Closed-walk bounds for the Γ-matrix Kitaev model on a modulated square lattice, K = (3, 2, 3, 1)

Spins 3/2, each with five anticommuting Hermitian matrices Γ that square to 1, sit on an infinite square lattice with a periodic pattern of couplings. Its 2D cell has eight sites (A1, A2, B1, B2, C1, C2, D1, D2), and C2(0,−1) is C2 shifted by (0,−1) cells. Each cell's 16 bonds form four symmetry classes:
class 1, K₁ = 3: A1–B1, A1–B2, A2–B1, A2–B2 (making squares)
class 2, K₂ = 2: A1–C1, A1–C2(0,−1), A2–C1(−1,0), A2–C2(−1,−1) (making squares)
class 3, K₃ = 3: B1–D1, B1–D2, B2–D1(−1,−1), B2–D2(0,−1) (making chains)
class 4, K₄ = 1: C1–D1, C1–D2(1,0), C2–D1, C2–D2 (making chains)
A site uses a different Γ for each of its bonds in H = Σ K ΓᵢΓⱼ. Bound the ground-state energy per site, e, without assuming a flux sector.

Bounds are rounded outwards (lower ones down, upper ones up), and any percentage after “over” down. Gaps come from the printed bounds.

Kitaev's mapping turns H into free Majorana fermions with conserved bond signs uᵢⱼ = −uⱼᵢ = ±1. For the best signs, e = −⟨|ε|⟩/2, averaged over the eigenvalues ε of Mᵢⱼ = iKuᵢⱼ. Row sums show |ε| ≤ 12. The moments μₙ = ⟨εⁿ⟩ count closed walks, and odd loops cancel against their reverses. Let w₁, w₂, w₃, w₄ be the mean product of iu around these loops, from −1 (π flux) to 1:
w₁: A1–B1–A2–B2, one square a cell
w₂: A1–B1–D1–C1, four squares a cell
w₃: B1–D1–C2–D2, two squares a cell
w₄: A1–C1–A2(1,0)–C2(0,−1), one square a cell
With ΣK² = 26 at A1, 36 at B1, 10 at C1 and 20 at D1,
  μ₂ = 23
  μ₄ = 1057 + 81w₁ + 72w₂ + 18w₃ + 16w₄
  μ₆ = 57602 + 10692w₁ + 7452w₂ + 1782w₃ + 1344w₄ + 2484v
where −1 ≤ v ≤ 1 averages the 16 further loops a cell that 6 steps can trace.

Cauchy–Schwarz gives e ≥ −√μ₂/2 ≥ −2.3980. An even polynomial that touches t = |ε| from above at 3 and 7 uses more:
  53361 + 9223t² − 137t⁴ + t⁶ − 42000t = (t − 3)²(t − 7)²(121 + 20t + t²) ≥ 0.
Averaging gives 42000⟨|ε|⟩ ≤ 178283 − 405w₁ − 2412w₂ − 684w₃ − 848w₄ + 2484v, which is at most 185116, at w₁ = −1, w₂ = −1, w₃ = −1, w₄ = −1 and v = 1. So e ≥ −46279/21000 > −2.2038.

For a trial sector, take u = 1 along each bond as listed, but −1 on A1–B2, A2–C2(−1,−1), B1–D1 and C1–D2(1,0), repeated in every cell. Then w₁ = −1, w₂ = −1, w₃ = −1 and w₄ = −1, and this sector has μ₄ = 870 and μ₆ = 38816. Hölder's inequality gives e ≤ −√(μ₂³/μ₄)/2 ≤ −1.8698, and polynomials under |ε| of degree 8 and 60 give −2.0645 and −2.1694. An uncertified band sum is −2.1698.

Any even polynomial above |ε| on [0, 12] bounds e from below once every loop is given its worst flux. A linear program picks one of each degree, and Sturm's theorem checks it. The last two columns describe the uncertified optimum, and like the gap they use the loop relations.
degree | loop types | e ≥ | with loop relations | relative gap to −2.1694 | touches at t | w₁, w₂, w₃, w₄
2 | 0 | −2.3980 | −2.3980 | 11% | 4.8 | –
4 | 4 | −2.3317 | −2.3317 | 7.5% | 4.5, 12.0 | −1, −1, −1, −1
6 | 8 | −2.2031 | −2.2031 | 1.6% | 2.9, 6.8 | −1, −1, −1, −1
8 | 36 | −2.2031 | −2.1973 | 1.3% | 2.8, 6.7, 12.0 | −1, −1, −1, −1
10 | 121 | −2.2031 | −2.1803 | 0.50% | 2.4, 5.5, 7.3 | −1, −1, −1, −1
The 3746 loop relations at degree 10 are among the linear inequalities that follow when two loops' signs fix that of a third.

The best lower bound is the table's entry for degree 10 with loop relations, from a separate polynomial that isn't printed. So −2.1803 ≤ e ≤ −2.1694. At degree 10 with the loop relations, w₁ ≥ −0.47 would force e ≥ −2.1692, so over 73% of those squares have π flux; and w₂ ≥ −0.81 would force e ≥ −2.1687, so over 90% of those squares have π flux; and w₃ ≥ −0.63 would force e ≥ −2.1691, so over 81% of those squares have π flux. Only w₁, w₂ and w₃ were tested in this way.